Quenched free energy of a disordered Widom–Rowlinson chain

Two species share an infinite chain, one particle to a site, and unlike ones may not be neighbours. A step adds a site, with weight u or v for a particle of the first or second species, or w if it is empty. Steps are independently of type A with w = 4 or B with w = 3, equally likely, and u = 1 and v = 1 throughout. Bound γ = lim ⟨ln Z⟩/N = −βf per step.

Bounds are rounded outwards (lower ones down, upper ones up), as are the least and greatest ratios below. Gaps come from the printed numbers.

The state is the last site: empty, first or second species. From the old state (row) to the new (column), the transfer matrices are A = [4 1 1; 4 1 0; 4 0 1] and B = [3 1 1; 3 1 0; 3 0 1].

By Jensen, averaging Z itself bounds γ from above: (1/2)A + (1/2)B = [7 2 2; 7 2 0; 7 0 2]/2 has the characteristic polynomial 2λ³ − 11λ² + 2λ + 7 and top eigenvalue (9 + √137)/4 ≈ 5.1762, so γ ≤ 1.6441. Multiplying each type's matrix by some c > 0 only adds ⟨ln c⟩ to γ, but can improve this annealed bound (Morita). Annealing shifts the types' frequencies to 0.551 and 0.449, and c = (4, 5) counters that. It gives [31 9 9; 31 9 0; 31 0 9]/2, with eigenvalue (20 + √679)/2 ≈ 23.0288, and subtracting (1/2) ln 4 + (1/2) ln 5 leaves γ ≤ 1.6389. Such weights on runs of 2, 3 and 4 steps give 1.6388379, 1.6388379 and 1.6388379. From below, ln Z is convex in the entries' logarithms, so each entry may be replaced by its geometric mean: [3.4641 1 1; 3.4641 1 0; 3.4641 0 1] has eigenvalue 5.1383, and γ ≥ 1.6367.

End the product of matrices with the column e = (4, 3, 3), which doesn't change γ. A step M after the k steps W multiplies Z by a weighted mean of the ratios of WMe's components to We's, whatever came earlier. So the mean logarithms of the least and greatest ratio bound γ.
k = 0: Ae = (22, 19, 19): 11/2 to 19/3; Be = (18, 15, 15): 9/2 to 5. So (1/2) ln(11/2) + (1/2) ln(9/2) ≤ γ ≤ (1/2) ln(19/3) + (1/2) ln 5, or 1.604 ≤ γ ≤ 1.728.
k = 1: AAe = (126, 107, 107): 107/19 to 63/11; ABe = (102, 87, 87): 87/19 to 51/11; BAe = (104, 85, 85): 17/3 to 52/9; BBe = (84, 69, 69): 23/5 to 14/3. So (1/4) ln(107/19) + (1/4) ln(87/19) + (1/4) ln(17/3) + (1/4) ln(23/5) ≤ γ ≤ (1/4) ln(63/11) + (1/4) ln(51/11) + (1/4) ln(52/9) + (1/4) ln(14/3), or 1.627 ≤ γ ≤ 1.644.
k = 2: AAAe = (718, 611, 611): 359/63 to 611/107; AABe = (582, 495, 495): 97/21 to 495/107; ABAe = (586, 501, 501): 293/51 to 167/29; ABBe = (474, 405, 405): 79/17 to 135/29; BAAe = (592, 485, 485): 74/13 to 97/17; BABe = (480, 393, 393): 60/13 to 393/85; BBAe = (482, 397, 397): 241/42 to 397/69; BBBe = (390, 321, 321): 65/14 to 107/23. So 1.6382 ≤ γ ≤ 1.6404.
k = 3: AAAAe = (4094, 3483, 3483): 5.700 to 5.702; AAABe = (3318, 2823, 2823): 4.620 to 4.622; AABAe = (3346, 2845, 2845): 569/99 to 5.750; AABBe = (2706, 2301, 2301): 767/165 to 451/97; ABAAe = (3338, 2853, 2853): 951/167 to 5.697; ABABe = (2706, 2313, 2313): 771/167 to 4.618; ABBAe = (2722, 2325, 2325): 155/27 to 5.743; ABBBe = (2202, 1881, 1881): 209/45 to 367/79; BAAAe = (3376, 2765, 2765): 553/97 to 211/37; BAABe = (2736, 2241, 2241): 4.620 to 171/37; BABAe = (2760, 2259, 2259): 753/131 to 23/4; BABBe = (2232, 1827, 1827): 609/131 to 93/20; BBAAe = (2746, 2261, 2261): 5.695 to 5.698; BBABe = (2226, 1833, 1833): 4.617 to 4.619; BBBAe = (2240, 1843, 1843): 5.741 to 224/39; BBBBe = (1812, 1491, 1491): 497/107 to 302/65. The unrounded ratios give 1.63864 ≤ γ ≤ 1.63892.

Gaps are relative to the plain annealed bound's excess over the last row's midpoint, 0.0053.
k | sequences | γ ≥ | γ ≤ | gap | time
3 | 16 | 1.63864 | 1.63892 | 5.3% | <0.01 s
4 | 32 | 1.638827 | 1.638864 | 0.70% | <0.01 s
5 | 64 | 1.6388345 | 1.6388393 | 0.091% | <0.01 s
6 | 128 | 1.63883770 | 1.63883832 | 0.012% | <0.01 s

The periodic chain AB = [18 5 5; 15 5 4; 15 4 5] grows at 1.6395 per step, above γ. Long pure stretches, with eigenvalues (5 + √41)/2 and 2 + √7, give 1.6383, below γ.